A two-dimensional donor in a disc with a magnetic field and a flux line: local-energy bounds

In effective atomic units, H = ½(−i∇ + A)² − 1/r acts in the 2D continuum region r < 2, with ψ = 0 at r = 2. The vector potential A_φ = 0.25r + (1/3)/r describes a uniform field B = 0.5 and a line of 1/3 flux quanta at the centre. States go as e^(imφ). The wave function is regular at r = 0. Bound E, the lowest level with m = −3, from both sides. Levels are counted within that sector.

Bounds, including intermediate ones, are rounded outwards (lower ones down, upper ones up). Gaps and shortfalls come from the printed numbers.

Here ½(m/r + A_φ)² = (32/9)/r² − 2/3 + 0.03125r², so the kinetic energy has angular momentum 8/3. The terms −2/3 + 0.03125r² are at least −2/3. Removing the wall at r = 2 lowers every level, to the Coulomb level n = 8/3 + 1/2 = 19/6, so E ≥ −1²/(2·(19/6)²) − 2/3 ≥ −0.7166. A share 0.11 of the kinetic energy holds −1/r above its level n = 19/6, −(18/361)/0.11. The other 0.89 sees the empty cavity, whose lowest level exceeds 4.455, so E ≥ 0.89·4.455 − (18/361)/0.11 − 2/3 ≥ 2.844. The tangent 1/r ≤ (31/72)/r² + 18/31 turns the empty cavity's Bessel order 8/3 into 5/2. That function's first positive zero exceeds 5.763, so E ≥ 5.763²/8 − 18/31 − 2/3 ≥ 2.904.

Put r = 2x and write the radial function as r^(8/3) f(x). On 0 < x < 1,
  Hf = [−3x f″ − 19f′ − (12 + 16x − 3x³)f]/(24x).
The boundary condition is f(1) = 0. If f > 0 inside, E lies between the extremes of the local energy e = Hf/f (Barta). For e to stay finite, f needs f′(0) = −(12/19)f(0) (the cusp) and f″(1) = −(19/3)f′(1).

For f = a₀ + a₁x + a₂x² + a₃x³ that means 12a₀ + 19a₁ = 0, a₀ + a₁ + a₂ + a₃ = 0 and 19a₁ + 44a₂ + 75a₃ = 0, so f = 589 − 372x − 753x² + 536x³ = (1 − x)(589 + 217x − 536x²). Then e = (28172 + 2960x + 10343x² + 651x³ − 1608x⁴)/(14136 + 5208x − 12864x²), which is least near x = 0.10 and greatest at x = 1, so 1.96 ≤ E ≤ 2251/360.

Degree 4 allows:
  f = (1 − x)(19 + 7x − 34x² + 14x³) = 19 − 12x − 41x² + 48x³ − 14x⁴,
  f′ = −12 − 82x + 144x² − 56x³,
  f″ = −82 + 288x − 168x²,
  24x·Hf = 1644x − 2916x² + 1705x³ − 636x⁴ + 101x⁵ + 144x⁶ − 42x⁷,
  e = (1644 − 1272x + 433x² − 203x³ − 102x⁴ + 42x⁵)/(456 + 168x − 816x² + 336x³).
Expand both polynomials in x^j(1 − x)^(5 − j):
j | numerator | denominator | ratio
0 | 1644 | 456 | 3.61
1 | 6948 | 2448 | 2.84
2 | 11785 | 4416 | 2.67
3 | 9904 | 3456 | 2.87
4 | 3923 | 1176 | 3.34
5 | 542 | 144 | 3.76
The denominators are positive, so f has no other zero and e is a weighted mean of the ratios. Rows 2 and 5, rounded outwards, prove 2.66 ≤ E ≤ 3.77.

Degree 8 does better:
  f = (1 − x)(228 + 84x − 337x² − 98x³ + 208x⁴ + 79x⁵ − 134x⁶ + 36x⁷) = 228 − 144x − 421x² + 239x³ + 306x⁴ − 129x⁵ − 213x⁶ + 170x⁷ − 36x⁸,
  f′ = −144 − 842x + 717x² + 1224x³ − 645x⁴ − 1278x⁵ + 1190x⁶ − 288x⁷,
  f″ = −842 + 1434x + 3672x² − 2580x³ − 6390x⁴ + 7140x⁵ − 2016x⁶,
  24x·Hf = 16604x − 10569x² − 29720x³ + 12067x⁴ + 38841x⁵ − 38693x⁶ + 13806x⁷ − 2675x⁸ − 63x⁹ + 510x¹⁰ − 108x¹¹,
  e = (16604 + 6035x − 23685x² − 11618x³ + 27223x⁴ − 11470x⁵ + 2336x⁶ − 339x⁷ − 402x⁸ + 108x⁹)/(5472 + 2016x − 8088x² − 2352x³ + 4992x⁴ + 1896x⁵ − 3216x⁶ + 864x⁷).
Expand both polynomials in x^j(1 − x)^(9 − j):
j | numerator | denominator | ratio
0 | 16604 | 5472 | 3.0344
1 | 155471 | 51264 | 3.0328
2 | 622339 | 205032 | 3.0353
3 | 1386303 | 457128 | 3.0326
4 | 1890194 | 623400 | 3.0321
5 | 1635954 | 539088 | 3.0347
6 | 900047 | 296712 | 3.0334
7 | 305148 | 100824 | 3.0265
8 | 58376 | 19272 | 3.0291
9 | 4792 | 1584 | 3.0253
Rows 9 and 2, rounded outwards, prove 3.0252 ≤ E ≤ 3.0354.

The next level in the sector is Δ ≈ 6.20 higher. Polynomials fitted to flatten e about a numerical solution's energy, checked exactly, give:
degree | lower | upper | gap/Δ | seconds
5 | 2.86 | 3.18 | 0.052 | 0.01
7 | 3.025 | 3.038 | 0.0021 | 0.01
9 | 3.03143 | 3.03169 | 4.2e-5 | 0.01
11 | 3.0315597 | 3.0315631 | 5.5e-7 | 0.02

At E ≈ 3.0316 the eigenfunction's series begins 1 − 0.632x − 1.84x² + 1.04x³ + 1.38x⁴ − 0.716x⁵, and f/228 begins 1 − 0.632x − 1.85x² + 1.05x³ + 1.34x⁴ − 0.566x⁵. The printed f of degree 8 has ⟨r⟩ ≈ 1.290, against 1.290 for the eigenfunction (both uncertified). Its bounds are 0.0016 Δ apart, while its mean energy is only 5.3e-8 Δ above E (from unrounded values). The comparison bounds fall short of the best upper bound by 0.60 Δ (free atom), 0.030 Δ (shared kinetic energy) and 0.021 Δ (inverse-square tangent).

Local-energy bounds on the lowest level at five values of m:
m | lower | upper
1 | 1.6781 | 1.6782
0 | −0.4006 | −0.4005
−1 | 0.0583 | 0.0584
−2 | 1.4819 | 1.4820
−3 | 3.0315 | 3.0316
So E lies above the lowest levels of m = 1, 0, −1 and −2.